Bosons with attraction between neighbours on the breathing kagome lattice at filling 1

Each site of the infinite breathing kagome lattice (up and down triangles share corners) holds any number of bosons, n = b†b. A site has 2 up bonds and 2 down bonds.
H = −Σ_up K_ij − ¼ Σ_down K_ij − ½ Σ_up n_i n_j − (1/8) Σ_down n_i n_j + Σ u_i, with K_ij = b_i†b_j + h.c. and u = (5/2)n(n − 1).
Bound e, the lowest energy per site at mean density ⟨n⟩ = 1.

Bounds and percentage ranges are rounded outwards (lower ends down, upper ends up). Gaps and other percentages come from the printed numbers.

Anderson's bound writes H as a sum of overlapping cluster Hamiltonians h, each at least its lowest level. Single bonds need no chemical potential here. Each h conserves N = Σ n, so small N can be diagonalized (levels at or near the minimum are rounded down, to certified floors). For the tail of large N, h is bounded by a sum of one-site floors, since ±K_ij ≤ n_i + n_j, and 2n_i n_j ≤ n_i² + n_j².
An up bond has h = −K₁₂ − ½n₁n₂ + 0.4(u₁ + u₂). On |1, 1⟩, |2, 0⟩ (symmetrized) it is [−1/2, −2; −2, 2]. For N = 0…4 the lowest levels are 0, −1, −1.6085, −1.405, −0.541. For whole n the floor is 0.75n² − 2n ≥ 2n − 5.25 on each end, so h ≥ 2N − 10.5, which is at least −0.5 from N = 5 on.
A down bond has 1/4 times the h of an up bond.
So e ≥ −1.6085 − 0.4022 ≥ −2.011.

For the star of bonds around a site, let h be 0.58u + 0.01n at the centre, plus the mean of 0.36u + 0.32n − K − 0.5n n_centre over its 2 up neighbours, plus the mean of 0.06u + 0.18n − 0.25K − 0.125n n_centre over its 2 down neighbours. For N = 0…8 the lowest levels are 0, −0.65, −1.007, −1.176, −1.234, −1.2347, −1.172, −1.051, −0.873, and none is below −0.638 from there to N = 14. For whole n the floor is 1.1375n² − 2.69n ≥ 0.3n − 1.8525 on the centre, 0.325n² − 0.79n ≥ 0.3n − 0.88 on each of 2 tips and 0.04375n² − 0.11n ≥ 0.3n − 0.95625 on each of 2 tips, so h ≥ 0.3N − 5.525, which is at least −1.025 from N = 15 on. The stars add up to H with u replaced by u + 0.51n, so e ≥ −0.51 − 1.2347 ≥ −1.745.

Trial states bound e from above. The best Gutzwiller product of one-site states that was found has probabilities P(0), P(1), … ≈ 0.197, 0.618, 0.174, 0.011, <0.001, … with |⟨b⟩| = 0.89. From its unrounded amplitudes, on-site energy 1.046, neighbours' interaction −0.625 and hopping −1.99 give e ≤ −1.569. Products of clusters of 2 sites, holding 1/3 of the up bonds and 1/6 of the down bonds, give −1.584. Those of 3 sites, holding all the up bonds, give −1.648.

In the table, a cluster's bonds first have equal weights within a class, each with its share of its ends. Then each u, n, K_ij and n_i n_j gets its own weight. The chemical potential is optimized for every entry. Sectors up to the listed N are certified one by one, on symmetric states, which hold the lowest level by Perron–Frobenius. A double star is a bond and every bond that touches it. A star's rim is the bonds among its tips. 'With all neighbours' adds every adjacent site, and all bonds among them. An asterisk means that the tail's floor is reached, so a higher N could do better. Gaps from the reweighted bounds to −1.648 are relative to T = 1.99, the size of the hopping energy in the cluster product.
clusters | sites | N ≤ | states in the largest sector | e ≥ (equal) | e ≥ (reweighted) | gap | seconds
bonds | 2, 2 | 24 | 13 | −2.011 | −2.011 | 18% | 0.1
triangles | 3, 3 | 8 | 10 | −1.852 | −1.852 | 10% | 0.06
stars | 5 | 13 | 756 | −1.753 | −1.745* | 4.9% | 0.4
stars with their rims | 5 | 26 | 7840 | −1.764 | −1.737* | 4.5% | 5
double stars | 7, 7 | 21 | 46627 | −1.728 | −1.714* | 3.3% | 42
bonds with all neighbours | 7, 7 | 21 | 46627 | −1.741 | −1.713* | 3.3% | 52

For the bonds with all neighbours, leaving the weights of n, of u or of the bonds unoptimized gives −1.713, −1.726 or −1.738. With all weights free, also making equivalent sites agree on every P(n) up to n = 4 gives −1.712. Thus −1.712 ≤ e ≤ −1.648, and the Gutzwiller bound is too high by 3.9% to 7.2% of T.

With the hopping scaled by s, using reweighted stars:
s | e ≥ | Gutzwiller e ≤ | its largest |⟨b⟩|
1/4 | −0.684 (limited by the tail) | −0.625 | 0
1/2 | −0.896 | −0.728 | 0.67
3/4 | −1.271 | −1.099 | 0.83
5/4 | −2.270 | −2.085 | 0.92
3/2 | −2.822 | −2.628 | 0.94
2 | −3.971 | −3.759 | 0.96
As e is concave in s, the true hopping energy at s = 1 is at least (−3.971 + 1.648)/1 = −2.323 and at most (−1.648 + 1.271)/0.25 = −1.508.